A spin glass with local fields on the square lattice, repeating every 25 sites

The infinite square lattice consists of the integer points (x, y), with metric R² = x² + y². Spins σ = ±1 have H = −Σ J σσ′ − Σ η σ, with bonds on the pairs at R² = 1. The couplings have periods (5,0) and (0,5). Counting x from 0 along each row, the rows y = 0 to 4 of a cell are abcde, fghij, klmno, pqrst, uvwxy. Two letters name a bond, which may cross into the next cell. Unless listed, J = 1 and η = 0.

Sample 1: J = −1 on au, bg, de, hm, in, jo, no, pq, vw, xy; η = −1 on g; η = 1 on d, e, s; η = −2 on h, v; η = 2 on k, m, u, x, y.
Sample 2: J = −1 on ej, ey, fk, in, sx, uv, uy, wx; η = −1 on a, i, r; η = 1 on m, w; η = −2 on g, x; η = 2 on b, j, l.
Sample 3: J = −1 on hi, mn, ot, pu, st, sx; η = −1 on h, u; η = 1 on b, m, n; η = −2 on f, p, w; η = 2 on g.
Sample 4: J = −1 on au, bg, ej, gl, hi, jo, mn, uy; η = −1 on b; η = 1 on r; η = −2 on k, p, s, t; η = 2 on m, n.

Bound each sample's ground-state energy per cell, E₀, over all configurations of the infinite lattice.

Per cell, E = −S + 2W, where S is the sum of the strengths |J| and |η|, and W is that sum over the broken (positive) terms. A loop with a negative product of J, or a path [a…b] with a negative product of J and its two end fields, must break one of these terms. If such loops and paths are weighted so that those through each term add to at most its strength, their total weight is at most W. Those tried here repeat no letter, paths have at most 6 terms, and loops must close in the infinite lattice.

Sample 1 has S = 68. Its shortest candidates have 3 terms ([de], [uv], [xy]), and the best weights give W ≥ 3. Breaking de, uv, xy in every cell would pay for these, but gives abgf no break. Allowing up to 4, 5 terms (31, 75 candidates) gives 11, 13.
The certificate puts weight 1 on [uv], [xy], abgf, aeyu, bcwv, fjok, klqp, nots, [glm], [dinm], [ejih], [hcdx], [srqv]. So E₀ ≥ −68 + 2·13 = −42.
Setting σ = −1 only on a, e, f, g, h, i, j, l, q, v breaks ab, bv, ch, di, ey, fk, kl, lm, no, qr, uv, xy, e (a single letter is a field), so W = 13 and E₀ = −42. The shortest loops and paths proved 23% of W. A ground state can break terms with spare strength only at zero density, and here these are de, gh, hm, mr, pt, pu, rw, sx, ty, wx, k, u, y.

Sample 2 has S = 65. Its shortest candidates have 3 terms ([ab], [bg], [gl], [ij], [mr], [rw]), and the best weights give W ≥ 5. Breaking ab, bg, gl, ij, r in every cell would pay for these, but gives aejf no break. Allowing up to 4, 5 terms (27, 65 candidates) gives 10, 11.
The certificate puts weight 1 on [ab], [ij], [mr], aejf, cdxw, fglk, hinm, pqvu, styx, [bchg], [gbvw]. So E₀ ≥ −65 + 2·11 = −43.
Setting σ = −1 only on a, c, d, e, f, g, h, i, u, x breaks ab, bc, bg, cw, fj, gl, hm, ij, pu, xy, r, so W = 11 and E₀ = −43. The shortest loops and paths proved 45% of W. Strength is spare on au, de, di, ey, jo, ko, kp, lm, lq, no, ns, ot, pt, qr, rs, rw, uy, j, l, x.

Sample 3 has S = 63. Its shortest candidates have 3 terms ([fg], [gh], [hm], [mn], [pu]), and the best weights give W ≥ 4. Breaking fg, mn, pu, h in every cell would pay for these, but gives cdih no break. Allowing up to 4, 5, 6, 8 terms (20, 56, 128, 204 candidates) gives 8, 9, 19/2, 10.
The certificate puts weight 1 on [fg], [gh], [pu], [bvw]; 1/2 on cdih, mnsr, rsxw, [mrw], [fjon], [fjin], [mlqp], konstp, aejotpkf, bcdinmlg, chijedxw, klqvuyto. So E₀ ≥ −63 + 2·10 = −43.
Setting σ = +1 only on n, s breaks hi, in, no, ot, pu, rs, b, g, m, so W = 10 and E₀ = −43. The shortest loops and paths proved 40% of W.

Sample 4 has S = 64. Its shortest candidates have 3 terms ([mn], [ns], [rs]), and the best weights give W ≥ 3. Breaking mn, ns, rs in every cell would pay for these, but gives abgf no break. Allowing up to 4, 5 terms (23, 47 candidates) gives 21/2, 11.
The certificate puts weight 1 on [mn], [ns], [rs], abvu, aejf, cdih, ghml, ijon, ptyu, [bgfk], [mrqp]. So E₀ ≥ −64 + 2·11 = −42.
Setting σ = +1 only on i, j, n breaks au, bg, di, fj, gl, no, ns, uy, m, r, so W = 11 and E₀ = −42. The shortest loops and paths proved 27% of W. Strength is spare on bc, cw, de, dx, ey, kl, ko, kp, lq, ot, qv, rw, st, sx, vw, wx, xy, k, p, t.

All this took 0.5 s, with the cell's loops and paths already listed.